Six strictly correlated electrons in a row of two model atoms

On a continuous line, the density ρ is a sum of normalized peaks, with weights 3.5 for exp(−1.5|x|) and 2.5 for exp(−2|x − 3|). Pairs at distance d repel with w = 1/d. V is the least mean repulsion of any plan, a joint distribution of the six positions with density ρ.

Bounds on the repulsion are rounded outwards (lower ones down, upper ones up). Gaps come from the printed numbers.

Let N(x) be the mean number to the left of x. For falling, convex w, Seidl's plan is optimal (Colombo, De Pascale and Di Marino): draw t uniformly from (0, 1), and put the electrons where N(x) = t, t + 1, t + 2, t + 3, t + 4 and t + 5. It keeps the count in every interval as steady as whole numbers allow. Here the electrons' territories meet at x = −0.37, 0.10, 0.81, 2.58 and 3.12.

To bound its energy, cut t into K equal slices. Since w is convex, a pair's mean repulsion in a slice is at least w at its mean distance (Jensen), and at most the chord of w there, drawn across all distances that the positions' ranges allow (w at the least, if they are unbounded). For K = 5, with the chords from unrounded positions:
t | ranges of the positions | mean positions | repulsion ≥ | ≤
0 to 0.2 | −∞ to −1.45, −0.37 to −0.25, 0.10 to 0.20, 0.81 to 1.11, 2.58 to 2.73, 3.12 to 3.23 | −2.1131, −0.3115, 0.1473, 0.9550, 2.6575, 3.1737 | 10.25 | 11.40
0.2 to 0.4 | −1.45 to −0.98, −0.25 to −0.15, 0.20 to 0.31, 1.11 to 1.56, 2.73 to 2.85, 3.23 to 3.38 | −1.189, −0.200, 0.249, 1.323, 2.792, 3.301 | 10.88 | 11.41
0.4 to 0.6 | −0.98 to −0.71, −0.15 to −0.06, 0.31 to 0.44, 1.56 to 2.04, 2.85 to 2.95, 3.38 to 3.58 | −0.840, −0.104, 0.370, 1.806, 2.899, 3.471 | 10.98 | 11.49
0.6 to 0.8 | −0.71 to −0.52, −0.06 to 0.02, 0.44 to 0.60, 2.04 to 2.36, 2.95 to 3.03, 3.58 to 3.93 | −0.614, −0.021, 0.516, 2.214, 2.987, 3.734 | 10.93 | 11.41
0.8 to 1 | −0.52 to −0.37, 0.02 to 0.10, 0.60 to 0.81, 2.36 to 2.58, 3.03 to 3.12, 3.93 to ∞ | −0.45, 0.06, 0.70, 2.48, 3.07, 4.43 | 10.39 | 11.58

Averaging over the slices, with the last upper bound standing for V in gap/V:
K | V ≥ | V ≤ | gap/V | time
1 | 9.9 | no bound | – | 0.01 s
2 | 10.4 | 15.7 | 49% | 0.02 s
5 | 10.686 | 11.458 | 7.2% | 0.03 s
20 | 10.745 | 10.810 | 0.60% | 0.1 s
100 | 10.7511 | 10.7562 | 0.047% | 0.5 s
500 | 10.75166 | 10.75218 | 0.0048% | 2 s

The dual certificate is the Kantorovich potential u, whose slope at x is the leftward force from the other electrons when one is at x. With u(−∞) = 0, uncertified and from unrounded positions:
x | ρ | N(x) | the others | u′ | u
−3 | 0.029 | 0.019 | −0.4, 0.1, 0.8, 2.6, 3.1 | 0.37 | 1.31
−2.5 | 0.062 | 0.041 | −0.3, 0.1, 0.9, 2.6, 3.1 | 0.52 | 1.53
−2 | 0.13 | 0.087 | −0.3, 0.1, 0.9, 2.6, 3.2 | 0.77 | 1.84
−1.5 | 0.28 | 0.185 | −0.3, 0.2, 1.1, 2.7, 3.2 | 1.25 | 2.34
−1 | 0.59 | 0.391 | −0.2, 0.3, 1.5, 2.8, 3.4 | 2.26 | 3.18
−0.5 | 1.2 | 0.828 | 0.0, 0.6, 2.4, 3.0, 4.0 | 4.61 | 4.82
0 | 2.6 | 1.753 | −0.6, 0.6, 2.3, 3.0, 3.8 | 0.41 | 6.90
0.5 | 1.3 | 2.682 | −0.6, 0.0, 2.2, 3.0, 3.7 | −3.76 | 5.20
1 | 0.63 | 3.132 | −1.7, −0.3, 0.2, 2.7, 3.2 | −1.60 | 3.95
1.5 | 0.40 | 3.378 | −1.0, −0.2, 0.3, 2.8, 3.4 | −0.36 | 3.48
2 | 0.47 | 3.582 | −0.7, −0.1, 0.4, 2.9, 3.6 | 0.78 | 3.57
2.5 | 0.98 | 3.919 | −0.4, 0.1, 0.7, 3.1, 4.4 | 2.65 | 4.39
3 | 2.5 | 4.731 | −0.6, 0.0, 0.5, 2.3, 3.8 | −0.57 | 5.63
3.5 | 0.93 | 5.531 | −0.8, −0.1, 0.4, 1.9, 2.9 | −3.53 | 3.80
4 | 0.34 | 5.826 | −0.5, 0.0, 0.6, 2.4, 3.0 | −1.67 | 2.56
4.5 | 0.13 | 5.936 | −0.4, 0.1, 0.7, 2.5, 3.1 | −0.92 | 1.94
5 | 0.047 | 5.976 | −0.4, 0.1, 0.8, 2.6, 3.1 | −0.58 | 1.57

Moving the peaks, with their shapes fixed (K = 200):
centres | V ≥ | V ≤
0, 1.5 | 15.0126 | 15.0148
0, 2.25 | 12.2210 | 12.2230
0, 4.5 | 9.4368 | 9.4386
0, 6 | 8.8743 | 8.8760